Size consistency of a 2-RDM bound: the π electrons of vinyl chloride with its C2–H6 bond stretched to 1.70 Å, far from a copy

A. Vinyl chloride (C₂H₃Cl, SMILES C=CCl, with its heavy atoms numbered from the left), with its C2–H6 bond stretched from 1.08 to 1.70 Å. Bond lengths in Å: C1–C2 1.32. We keep 4 electrons in 3 localized RHF/6-31G orbitals, and freeze the other 28. Filled in the mean field: 1 = p(Cl), 2 = π(C1–C2). Empty: 3 = π*(C1–C2).

B is a copy of A, with orbitals 4, 5 and 6.

H = Σ h_pq E_pq + ½ Σ (pq|rs)(E_pq E_rs − δ_qr E_ps), where E_pq = a_p†a_q + b_p†b_q, and a and b annihilate up and down electrons. Our bounds are for this finite model, defined by these rounded integrals, with h_pq = h_qp, (pq|rs) = (qp|rs) = (rs|pq) and all others zero. All energies are in millihartree.
h11 = −1457, h22 = −1343, h33 = −1046, h44 = −1457, h55 = −1343, h66 = −1046, h12 = −73, h13 = 1, h23 = 91, h45 = −73, h46 = 1, h56 = 91
(11|11) = 521, (11|22) = 231, (11|33) = 242, (22|22) = 460, (22|33) = 467, (33|33) = 495, (44|44) = 521, (44|55) = 231, (44|66) = 242, (55|55) = 460, (55|66) = 467, (66|66) = 495
(12|12) = 4, (13|13) = 14, (23|23) = 142, (45|45) = 4, (46|46) = 14, (56|56) = 142
(11|12) = 8, (11|13) = 46, (11|23) = −42, (22|13) = −34, (22|23) = −8, (33|12) = −1, (33|13) = −35, (33|23) = −4, (44|45) = 8, (44|46) = 46, (44|56) = −42, (55|46) = −34, (55|56) = −8, (66|45) = −1, (66|46) = −35, (66|56) = −4
(12|23) = −20, (13|23) = −6, (45|56) = −20, (46|56) = −6

A and B are so far apart that they don't interact, but we treat them as one system, with one electron removed, so N = 7. Does the error of a lower bound add over the two, and how cheaply can we bound the energy E of the lowest doublet to within 0.7, using no density matrix that covers a whole molecule? The variational 2-RDM (two-electron reduced density matrix) lower bound, or bootstrap, is a semidefinite program. Its unknowns are the one- and two-body moments (expectation values), and it minimizes ⟨H⟩ under conditions that the true state meets. The moments that it finds, the minimizer, need not be those of any state. They can be taken real, and averaged over spin rotations, the changes of orbitals' signs that leave H unchanged and a common phase of A's orbitals. For an open shell, averaging over rotations makes the program smaller but the bound weaker. We start with the sum rules ⟨N⟩ = 7, ⟨E_pq N⟩ = 7⟨E_pq⟩ and ⟨S²⟩ = ¾, and with ⟨O†O⟩ ≥ 0 for every O that removes two electrons (the P condition), adds two (Q) or moves one (G). At each step we try further conditions, going on to larger ones, up to a limit, if none gains much. We shortlist them by their results, and from that list keep the cheapest that meets the target, or else the cheapest that gains at least nine tenths as much as the best.

For orbital 1, say, n1 = E11, m1 = 2 − n1, S1 is its spin, and z1, s1 and d1 project on zero, single and double occupation. A configuration lists the number of electrons in each orbital. The upper bound comes from a trial state, here an equal mixture of the two degenerate lowest doublet eigenvectors, at −7069.46. Its main configurations, with their weights rounded down, are 220210 27.6%, 210220 27.6%, 220120 18.8%, 120220 18.8%, 202210 1.2%, 210202 1.2%. Numbers are computed in floating point unless they are called proved. Proved bounds are rounded outwards. Unproved energies and gains can be off by 1 in their last digit, as we round them so that they add up. Working uses the printed numbers, an expectation value given without working uses the unrounded moments, and a 0 may be a small number rounded.

The best way to share the electrons is A with 3 electrons and spin ½, at −3335.88, and B with 4 electrons and spin 0, at −3733.58, or the reverse. On each alone, P, Q and G leave gaps of 1.62 and 0.00, which add up to 1.62. H has no terms that link A and B, so equally good minimizers can differ in the moments that do, and a difference or violation there may cost no energy.

Step 1. P, Q and G give −7111.91, which leaves a gap of 42.45. We show a few of the moments, rounded, in units of 10⁻³. We mostly pick ones that differ a lot from the trial state's, or that a test below depends on.
moment | meaning | trial state | minimizer
n3 | electrons in π*(C1–C2) of A | 64 | 123
m1n3 | holes in p(Cl) of A times electrons in π*(C1–C2) of A | 21 | 112
m2n3 | holes in π(C1–C2) of A times electrons in π*(C1–C2) of A | 119 | 228
m4n6 | holes in p(Cl) of B times electrons in π*(C1–C2) of B | 21 | 112
m5n6 | holes in π(C1–C2) of B times electrons in π*(C1–C2) of B | 119 | 228
n3n6 | electrons in π*(C1–C2) of A times electrons in π*(C1–C2) of B | 3 | 102
E32² | a pair from π(C1–C2) of A to π*(C1–C2) of A | −271 | −370
Against the trial state, the minimizer changes the terms of H that move no electrons by −11.8. Among the others, it saves most on moving a pair from π(C1–C2) of A to π*(C1–C2) of A (−14.1), then a pair from π(C1–C2) of B to π*(C1–C2) of B (−14.1).

From the trial state to the minimizer, A's mean number of electrons goes 3.5000 → 3.5000, its variance 0.2500 → 0.0471 and its squared spin 0.3750 → 0.3753. A's energy changes by −21.225, and B's by −21.225.

At each step we separately build a bound on each molecule's own energy, and may reserve a numbered test for one of them, even if other kinds of test promise more. To find the other numbered tests, we scan thousands of simple inequalities at the minimizer, and pick a few that it breaks, favouring short ones with a large estimated gain. For contrast, we sometimes add one that it meets.

(1) X = m4 + m5 − n6, or 4 less the electrons in molecule B, takes integer values, so X² ≥ X.
⟨X⟩ = ⟨m4 + m5 − n6⟩ = 226 + 396 − 123 = 499
⟨X²⟩ = ⟨m4 + m5 + n6 + 2 z4 + 2 z5 + 2 d6 + 2 m4m5 − 2 m4n6 − 2 m5n6⟩ = 226 + 396 + 123 + 2(5) + 2(38) + 2(56) + 2(16) − 2(112) − 2(228) = 295
⟨½X(X − 1)⟩ = ½(295) − ½(499) = −102, which is impossible. The trial state gives 0.

(2) An odd number of electrons in p(Cl) of B and π*(C1–C2) of B leaves a net spin. With Y = m4 + 2 m5 − n6 − 1 and T = S4 + S6, Y + 2Tz is odd, so its square is at least 1, and averaging over rotations gives 3Y² + 4T² ≥ 3.
⟨Y²⟩ = ⟨1 − m4 + 3 n6 + 2 z4 + 8 z5 + 2 d6 + 4 m4m5 − 2 m4n6 − 4 m5n6⟩ = 1000 − 226 + 3(123) + 2(5) + 8(38) + 2(56) + 4(16) − 2(112) − 4(228) = 497
⟨T²⟩ = ⟨¾ s4 + ¾ s6 + 2 S4·S6⟩ = ¾(215) + ¾(10) + 2(−11) ≈ 147
⟨3Y² + 4T² − 3⟩ = 3(497) + 4(147) − 3000 = −921, which is impossible. The trial state gives 82.

(3) Let F be the part of H on molecule A.
Diagonalizing it for each number of electrons and spin that can occur there, and rounding down to eighths, shows that F is at least: (0, 0) 0, (1, ½) −1496.625, (2, 0) −2638.375, (2, 1) −2582, (3, ½) −3336, (3, 3/2) −3066, (4, 0) −3733.625, (4, 1) −3544.25, (5, ½) −3488.875, (6, 0) −2776.
With X = n1 + n2 + n3 − 4, it follows that F ≥ L = −3734 − 398 X. This is a subsystem constraint.
As plain numbers, the minimizer has ⟨F⟩ = −3555.95 and ⟨X⟩ = −0.5, so ⟨F − L⟩ = −3555.95 + 3734 + 398(−0.5) = −20.95, which is impossible. The trial state gives 0.27.

Erdahl's T1 condition is ⟨O†O + OO†⟩ ≥ 0 for any sum O of products of three annihilators. The three-body terms cancel. T2 is like T1, but for products of a creator followed by two annihilators. T2′ extends T2 by letting each of its two squares add its own single annihilators, on any of the same orbitals, to O. Braces limit O to some orbitals. Three sets in braces give the orbitals for each of O's three factors. Doublet or quartet limits O to that spin. We can ask that a few orbitals have a positive reduced density matrix, with only the electron numbers and spins that the other orbitals can complete. Its higher moments are new unknowns, shared with any other condition on those orbitals.
A condition's cost is its number of Lagrange multipliers: one for an equation or inequality, and r(r + 1)/2 for each spin block with r rows, which makes 2034 for P, Q and G. Its least eigenvalue is that of its matrix at the current minimizer, in the moments' units, with a row for each distinct product of operators. Its gain is the rise in the bound when we add it and solve again. A density matrix has a row for each allowed state. Higher moments are chosen to make the least eigenvalue as large as possible, even where kept conditions share them.
We usually include T1 or T2 on one whole molecule, drawn at random. To search for good orbitals for another condition, we estimate the gains of many choices, solve with up to three of the most promising, and list the best. Other candidates may just take the orbitals of a numbered test. In all we solve with 13 conditions, and list 9.
condition | cost | least eigenvalue | gain
(3) alone | 1 | – | 20.65
(1) alone | 1 | – | 31.54
(1) for every choice of orbitals | 20 | – | 33.97
T1 on {4,5,6} | 37 | −40 | 30.06
(2) for every choice of orbitals | 60 | – | 21.47
doublet T2 on {4,5,6}†{3}{1,2} | 78 | −24 | 0.78
T2′ on {4,6} | 81 | −4.6 | 0.08
T2 on {4,5,6}†{3}{1,2} | 99 | −25 | 1.34
density matrices of {2,3,6} and {3,5,6} | 208 | −1.2 | 6.78
We keep (1) alone, and the gap falls to 10.91.

Step 2. The unit is now 10⁻⁴.
moment | meaning | trial state | minimizer
d3 | π*(C1–C2) of A doubly occupied | 281 | 353
m2n3 | holes in π(C1–C2) of A times electrons in π*(C1–C2) of A | 1191 | 1501
n3n6 | electrons in π*(C1–C2) of A times electrons in π*(C1–C2) of B | 35 | 669
S2·S5 | spin correlation of π(C1–C2) of A and π(C1–C2) of B | 0 | 137
E32² | a pair from π(C1–C2) of A to π*(C1–C2) of A | −2714 | −3038

A's mean number of electrons goes 3.5000 → 3.5000, its variance 0.2500 → 0.2500 and its squared spin 0.3750 → 0.3419. A's energy changes by −5.454, and B's by −5.454.

(4) An odd number of electrons in p(Cl) of A and p(Cl) of B leaves a net spin. With Y = m1 + 2 m2 − 2 n3 + m4 − 1 and T = S1 + S4, Y + 2Tz is odd, so 3Y² + 4T² ≥ 3.
⟨Y²⟩ = ⟨1 − m1 + 8 n3 − m4 + 2 z1 + 8 z2 + 8 d3 + 2 z4 + 4 m1m2 − 4 m1n3 + 2 m1m4 − 8 m2n3 + 4 m2m4 − 4 n3m4⟩ = 10000 − 2211 + 8(759) − 2211 + 2(39) + 8(266) + 8(353) + 2(39) + 4(547) − 4(462) + 2(29) − 8(1501) + 4(263) − 4(455) = 4380
⟨T²⟩ = ⟨¾ s1 + ¾ s4 + 2 S1·S4⟩ = ¾(2133) + ¾(2133) + 2(0) = 3199.5
⟨3Y² + 4T² − 3⟩ = 3(4380) + 4(3199.5) − 30000 = −4062, which is impossible. The trial state gives 125.

(5) The spin of p(Cl) of A can couple to π*(C1–C2) of A only while that holds one electron, and S1·S3 is −¾ in a singlet and ¼ in a triplet. So S1·S3 ≥ −¾ s3.
⟨¾ s3 + S1·S3⟩ = ¾(54) + (−116) = −75.5, which is impossible. The trial state gives 10.

We solve with 16 conditions, and list 9.
condition | cost | least eigenvalue | gain
(5) alone | 1 | – | 0.83
(4) alone | 1 | – | 3.38
(1) for every choice of orbitals | 20 | – | 2.43
T2 on {1,3}†{3}{1,2} | 46 | −71 | 1.35
T2′ on {1,3} | 81 | −68 | 1.07
density matrix of {1,3,4} | 104 | −5.0 | 1.13
density matrices of {1,3,5} and {1,3,6} | 208 | −4.4 | 1.13
doublet T2 on {1,2,3}†{1,2}{2,3} | 231 | −109 | 1.09
T2 on {1,2,3} | 423 | −208 | 3.19
We keep (4) alone, and the gap falls to 7.53.

Step 3.
moment | meaning | trial state | minimizer
d6 | π*(C1–C2) of B doubly occupied | 281 | 339
m1n6 | holes in p(Cl) of A times electrons in π*(C1–C2) of B | 186 | 596
n3n6 | electrons in π*(C1–C2) of A times electrons in π*(C1–C2) of B | 35 | 724
S4·S6 | spin correlation of p(Cl) of B and π*(C1–C2) of B | −48 | −92
E32² | a pair from π(C1–C2) of A to π*(C1–C2) of A | −2714 | −2967

A's mean number of electrons goes 3.5000 → 3.5000, its variance 0.2500 → 0.2500 and its squared spin 0.3750 → 0.3629. A's energy changes by −3.767, and B's by −3.767.

(6) The spin of p(Cl) of B can couple to π*(C1–C2) of B only while that holds one electron. So S4·S6 ≥ −¾ s6.
⟨¾ s6 + S4·S6⟩ = ¾(53) + (−92) ≈ −52, which is impossible. The trial state gives 10.

(7) W = S4·S6 − S5·S6 vanishes unless π*(C1–C2) of B has an unpaired electron. If only orbital 4 has one too, W ≥ −¾, and if only 5 has, W ≥ −¼. If both have, W is 0 in the quartet and ±½√3 in the doublets. So, rounding down, W ≥ −⅞ s6.
⟨⅞ s6 + S4·S6 − S5·S6⟩ = ⅞(53) + (−92) − 18 ≈ −64, which is impossible. The trial state gives 12.7. Mixing in 64/76.7 ≈ 83% of the trial state would repair it, so alone it can close at most that much of the gap.

We solve with 12 conditions, and list 7.
condition | cost | least eigenvalue | gain
(7) alone | 1 | – | 0.54
(6) for every choice of orbitals | 30 | – | 1.03
T2′ on {4,6} | 81 | −47 | 0.63
T2 on {1,2,3}†{3}{1,2} | 99 | −54 | 1.33
density matrix of {1,4,6} | 104 | −3.0 | 0.64
(7) for every choice of orbitals | 120 | – | 1.12
T2 on {4,5,6} | 423 | −125 | 2.64
We keep T2 on {4,5,6}, and the gap falls to 4.89.

Step 4.
moment | meaning | trial state | minimizer
m1 | holes in p(Cl) of A | 2109 | 3161
m5 | holes in π(C1–C2) of B | 3531 | 2433
S1·S3 | spin correlation of p(Cl) of A and π*(C1–C2) of A | −48 | −123
S2·S3 | spin correlation of π(C1–C2) of A and π*(C1–C2) of A | 7 | 18
E21 | an electron from p(Cl) of A to π(C1–C2) of A | 2436 | 3363
Against the trial state, the minimizer changes the terms of H that move no electrons by +6.2. Among the others, it saves most on moving an electron from p(Cl) of A to π(C1–C2) of A (−12.0), then a pair from π(C1–C2) of B to π*(C1–C2) of B (−8.3), then an electron from p(Cl) of A to π*(C1–C2) of A (−4.9).

A's mean number of electrons goes 3.5000 → 3.2974, its variance 0.2500 → 0.2089 and its squared spin 0.3750 → 0.5178. A's energy changes by +75.79, and B's by −80.68.

(8) An orbital that is empty or doubly occupied acts as a spin ½ (Anderson's pseudospin), which adding a pair flips. W = ¼[(n3 − 1)(n6 − 1) + (E36² + E63²)] is a product of the pseudospins of π*(C1–C2) of A and π*(C1–C2) of B. It is ¼ or −¾ if neither is singly occupied, and otherwise 0. So W ≤ ¼(1 − s3).
⟨¼(1 − s3) − W⟩ = ⟨¼ n6 + ½ d3 − ¼ n3n6 − ½ E63²⟩ = ¼(770) + ½(279) − ¼(710) − ½(0) = 154.5, so it holds. The trial state gives 292.

(9) W = S1·S3 − S2·S3 vanishes unless π*(C1–C2) of A has an unpaired electron. If only orbital 1 has one too, W ≥ −¾, and if only 2 has, W ≥ −¼. If both have, W is 0 in the quartet and ±½√3 in the doublets. So, rounding down, W ≥ −⅞ s3.
⟨⅞ s3 + S1·S3 − S2·S3⟩ = ⅞(78) + (−123) − 18 ≈ −73, which is impossible. The trial state gives 12.7.

A triangle inequality says that the probabilities of an occupation pattern on three spin orbitals and of its opposite have a nonnegative sum.
We solve with 11 conditions, and list 7.
condition | cost | least eigenvalue | gain
density matrix of {3,6} | 15 | 6.1 | 0.00
T1 on {1,2,3} | 37 | −106 | 2.90
doublet T2 on {1,2,3}†{3}{1,2} | 78 | −41 | 0.71
T2′ on {1,3} | 81 | −59 | 0.85
T2 on {1,2,3}†{3}{1,2} | 99 | −66 | 1.74
(9) for every choice of orbitals | 120 | – | 0.66
all triangle inequalities | 440 | −48 | 0.77
The last addition has raised the gain of T2 on {1,2,3}†{3}{1,2} from 1.33 to 1.74. We keep T1 on {1,2,3}, and the gap falls to 1.99.

Step 5.
moment | meaning | trial state | minimizer
z5 | π(C1–C2) of B empty | 282 | 303
m2n6 | holes in π(C1–C2) of A times electrons in π*(C1–C2) of B | 291 | 1162
m5n6 | holes in π(C1–C2) of B times electrons in π*(C1–C2) of B | 1191 | 1348
n3n6 | electrons in π*(C1–C2) of A times electrons in π*(C1–C2) of B | 35 | 877
E65² | a pair from π(C1–C2) of B to π*(C1–C2) of B | −2714 | −2876

A's mean number of electrons goes 3.5000 → 3.4620, its variance 0.2500 → 0.2486 and its squared spin 0.3750 → 0.4035. A's energy changes by +14.52, and B's by −16.51.

(10) X = m5 − n6, or 2 less the electrons in π(C1–C2) of B and π*(C1–C2) of B, takes integer values, so X² ≥ X.
⟨X⟩ = ⟨m5 − n6⟩ = 3257 − 690 = 2567
⟨X²⟩ = ⟨m5 + n6 + 2 z5 + 2 d6 − 2 m5n6⟩ = 3257 + 690 + 2(303) + 2(306) − 2(1348) = 2469
⟨½X(X − 1)⟩ = ½(2469) − ½(2567) = −49, which is impossible. The trial state gives 11.8. So alone it can close at most 49/60.8 ≈ 81% of the gap.

We solve with 17 conditions, and list 9.
condition | cost | least eigenvalue | gain
(10) alone | 1 | – | 0.42
density matrix of {5,6} | 15 | −7.0 | 0.42
T2 on {1,3}†{3}{1,2} | 46 | −23 | 0.47
density matrix of {1,3,4} | 104 | −1.4 | 0.49
quartet T2 on {1,2,3}†{1,3,6}{2,3,6} | 171 | −152 | 0.83
density matrices of {1,3,4} and {1,3,5} | 208 | −1.4 | 0.49
T1 on {3,4,5,6} | 220 | −154 | 1.13
doublet T2 on {1,2,3}†{1,2}{2,3} | 231 | −24 | 0.57
doublet T2 on {1,2,3}†{2,3}{1,2,3} | 300 | −42 | 0.93
We keep T1 on {3,4,5,6}, and the gap falls to 0.86.

Step 6.
moment | meaning | trial state | minimizer
m1 | holes in p(Cl) of A | 2109 | 2553
m5 | holes in π(C1–C2) of B | 3531 | 3037
n3 | electrons in π*(C1–C2) of A | 639 | 573
S2·S3 | spin correlation of π(C1–C2) of A and π*(C1–C2) of A | 7 | 0
E21 | an electron from p(Cl) of A to π(C1–C2) of A | 2436 | 2803

A's mean number of electrons goes 3.5000 → 3.4152, its variance 0.2500 → 0.2428 and its squared spin 0.3750 → 0.4386. A's energy changes by +32.99, and B's by −33.85.

(11) The spin of π*(C1–C2) of A can't pair fully with p(Cl) of A and π(C1–C2) of A at once. They have spin j ≤ 1, and its product with a spin ½ is at least −(j + 1)/2. So S3·(S1 + S2) ≥ −s3.
⟨s3 + S1·S3 + S2·S3⟩ = 32 + (−38) + 0 = −6, which is impossible. The trial state gives 36. So alone it can close at most 6/42 ≈ 14% of the gap.

(12) Let F be the part of H on molecule A.
Diagonalizing it for each number of electrons and spin that can occur there shows that F is at least: (0, 0) 0, (1, ½) −1496.625, (2, 0) −2638.375, (2, 1) −2582, (3, ½) −3336, (3, 3/2) −3066, (4, 0) −3733.625, (4, 1) −3544.25, (5, ½) −3488.875, (6, 0) −2776.
With X = n1 + n2 + n3 − 3 and T = S1 + S2 + S3, it follows that F ≥ L = −3404 − 486 X + 156 X² + 90 T².
As plain numbers, the minimizer has ⟨F⟩ = −3501.74, ⟨X⟩ = 0.4152, ⟨X²⟩ = 0.4152 and ⟨T²⟩ = 0.4386, so ⟨F − L⟩ = −3501.74 + 3404 + 486(0.4152) − 156(0.4152) − 90(0.4386) ≈ −0.2, which is impossible. The trial state gives 0.52. So alone it can close at most 0.2/0.72 ≈ 28% of the gap.

We solve with 13 conditions, and list 9.
condition | cost | least eigenvalue | gain
(12) alone | 1 | – | 0.18
(11) alone | 1 | – | 0.00
(11) for every choice of orbitals | 60 | – | 0.00
T2′ on {1,3} | 81 | −17 | 0.17
density matrix of {1,3,5} | 104 | −1.1 | 0.20
doublet T2 on {1,2,3}†{1,2}{2,3} | 231 | −20 | 0.29
T2 on {1,2,3}†{1,2}{2,3} | 276 | −27 | 0.54
doublet T2 on {1,2,3}†{2,3}{1,2,3} | 300 | −37 | 0.46
T2 on {1,2,3} | 423 | −39 | 0.57
We keep (12) alone, and the gap falls to 0.68.

In place of our additions, the density matrices of {1,2,3} and {4,5,6} would treat each molecule exactly, cost 208 and leave 0.00. Since H conserves A's number of electrons, we could also fix it with further sum rules, and take the least of the bounds for all possible numbers. For those nearest the trial state's, P, Q and G alone then give −6127.14 for 2, −7071.08 for 3, −7071.08 for 4 and −6127.14 for 5.

Our six additions cost 683, and meet the target. Leaving out each addition in turn would lose 0.42, 0.00, 0.55, 3.79, 1.30 and 0.18. So (4), the costliest that the target can spare, could now be dropped, which would save 1 and leave a gap of 0.68. For comparison, P, Q and G would leave 1.45 with all of T1 at a cost of 2695, or 37.54 with all of T2′ at a cost of 30201.

For the member of the multiplet with Sz = S, which S₊ annihilates, instead of the average over rotations, P, Q and G alone would cost 5772 and leave an energy gap of 25.40.

For the conditions that we kept, the Lagrange multipliers write H as a constant plus terms with nonnegative expectation values (a sum-of-squares certificate, too long to print). Rounding them and the trial state, checking in exact arithmetic and rounding the result outwards proves −7070.14 ≤ E ≤ −7069.45.
Evaluating the certificate in the trial state shows where the remaining gap is, rounded so as to add up: 0.02 in P, 0.03 in Q, 0.03 in G, 0.04 in T2 on {4,5,6}, 0.04 in T1 on {3,4,5,6} and 0.52 in (12). The other conditions have under 0.01 each.